Is there a gap in a qubit chain with the moves 001 ↔ 100 ↔ 101 and 011 ↔ 111?

Each site of an infinite chain has the states |0⟩, |1⟩, and H = Σhᵢ, where hᵢ acts on 3 consecutive sites as P₁ + P₂ + 2P₃, with orthogonal projectors on
P₁: 3|001⟩ − |100⟩ − |101⟩
P₂: 2|011⟩ − 3|111⟩
P₃: |110⟩
Bound Δ, the infimum of the positive spectrum over all finite defects and domain walls between zero-energy states.

All bounds are rounded outwards (lower ones down, upper ones up). The percentage width comes from the printed bounds, as does the percentage after “at least”, which is rounded down.

Up to period 3, the repeating pattern on which no term acts is 0.

Upper bounds. H maps a finite defect in such patterns only to other shapes and positions of it, and any positive level among these is at least Δ (z is the Bloch phase per step, tried at ±1). A search of hundreds of defects for low levels gave this example:
- …000 1 000… reaches more than 1000 shapes. Keeping 3, 10, 40, 200, 1000 of them, always adding the narrowest neighbour (widths up to 5, 9, 13, 17, 21), and minimizing ⟨H²⟩/⟨H⟩, which ignores zero modes, gives Δ ≤ 0.329, 0.284, 0.264, 0.255, 0.251, the last at z = 1.

On 4 sites, h₁+h₂ splits the strings on which it acts into connected classes:
0001 0100 0101 (and 1 more with this spectrum): [[9,−3,−3], [−3,1,1], [−3,1,1]]/11, eigenvalues 0 (×2), 1
0011 0111 1001 1011 1100 1101 1111: [[161,−66,−39,−39,0,0,0], [−66,143,0,0,0,0,−66], [−39,0,130,13,−39,−39,0], [−39,0,13,57,0,0,−66], [0,0,−39,0,299,13,0], [0,0,−39,0,13,299,0], [0,−66,0,−66,0,0,198]]/143, eigenvalues 0.0436, 0.551, 0.843, 1.32, …
0110 1110: [[30,−6], [−6,35]]/13, eigenvalues 2, 3

On 5 sites, h₁+h₂+h₃ has these classes:
00001 00100 00101 10000 10001 10100 10101: [[9,−3,−3,0,0,0,0], [−3,10,1,−3,0,−3,0], [−3,1,10,0,−3,0,−3], [0,−3,0,1,0,1,0], [0,0,−3,0,10,−3,−2], [0,−3,0,1,−3,2,1], [0,0,−3,0,−2,1,2]]/11, characteristic polynomial x³(14641x⁴ − 58564x³ + 85063x² − 52998x + 11939), eigenvalues 0 (×3), 0.607, 0.811, 1.19, 1.39
00010 01000 01010: [[9,−3,−3], [−3,1,1], [−3,1,1]]/11, eigenvalues 0 (×2), 1
the 14 strings connected to 00011: eigenvalues 0.101, 0.494, 0.656, 1.19, …
00110 01110 10010 10110 11000 11010 11110: [[447,−66,−39,−39,0,0,0], [−66,429,0,0,0,0,−66], [−39,0,130,13,−39,−39,0], [−39,0,13,343,0,0,−66], [0,0,−39,0,299,13,0], [0,0,−39,0,13,299,0], [0,−66,0,−66,0,0,484]]/143, eigenvalues 0.769, 2, 2.04, 2.28, …

A short certificate, checked exactly, is M = 0.25{h₁,h₂} + 0.5{h₂,h₃} + 0.25{h₃,h₄} + 0.45{h₁,h₃} + 0.55{h₂,h₄} + {h₁,h₄} + ΣᵢΣ_P aᵢ(P) g(P) Pᵢ ≥ 0, where h = Σg(P) P:
projector | g | a₁, a₂, a₃, a₄ | g − Σa
P₁ | 1 | 0.15, 0.2, 0.21, 0.27 | 0.17
P₂ | 1 | −0.7, 0, 0.5, 1.03 | 0.17
P₃ | 2 | 0.65, 0.7, 0.5, −0.02 | 0.17
The anticommutators have total weight 1 at each distance up to 3, as in H², and farther terms commute and have products ≥ 0. So the translates of M add up to at most H² − 0.17H, and Δ ≥ 0.17.

Lower bounds. Let εₘ be the least nonzero level of m consecutive terms with open ends. Terms more than 2 apart commute, so their products are ≥ 0, and ‖h‖ ≤ 2. Squaring the block and adding its translates, as Knabe did, then gives Δ ≥ (mεₘ − 2² × 2)/(m − 2), which no length below makes positive. More flexibly, a semidefinite program makes Σᵢⱼhᵢhⱼ/(m − |i − j|) − γΣhᵢ/m + Y⊗1 − 1⊗Y ≥ 0 on the block, where Y acts on the excited states of m − 1 terms, within each class of strings that they connect. Over all translates Y cancels and only distant products are missing, so H² ≥ γH and Δ ≥ γ.
m | largest matrix | εₘ ≥ | in the class of | unknowns in Y | γ | seconds
3 | 14 | 0.1012 | 00011 | 33 | 0.214 | 0.02
4 | 35 | 0.1159 | 000011 | 144 | 0.214 | 0.03
5 | 70 | 0.1211 | 0000011 | 755 | 0.222 | 0.2
6 | 155 | 0.1217 | 00000011 | 3191 | 0.222 | 4
7 | 310 | 0.1219 | 000000011 | – | not run | 0.05

What mattered at m = 5. Each version of that inequality is limited by a worst block state (uncertified), whose products at distance 0, 1, … add up to about the best γ, in units of its energy. With Y = 0 it has 1, 2, 32, 25, 40% of its energy on successive terms, whereas Y forces equal shares.
version | % of its energy in the leading parts of h | products by distance | γ
Y = 0 | P₂: 78, P₁: 20, P₃: 2 | 1.019, −0.643, −0.649, 0.033, 0.026 | none
no products beyond distance 2 | P₁: 100 | 1.000, ≈0, −0.785 | 0.214
full | P₁: 100 | 1.000, ≈0, −0.780, ≈0, 0.003 | 0.222

So 0.222 ≤ Δ ≤ 0.251, a width of 12% of the upper bound. The level ε₇ ≤ 0.1220, with <1, <1, 2, 2, 32, 26, 38% of its energy on successive terms, lies at least 45% below Δ: the ends put it inside the bulk gap.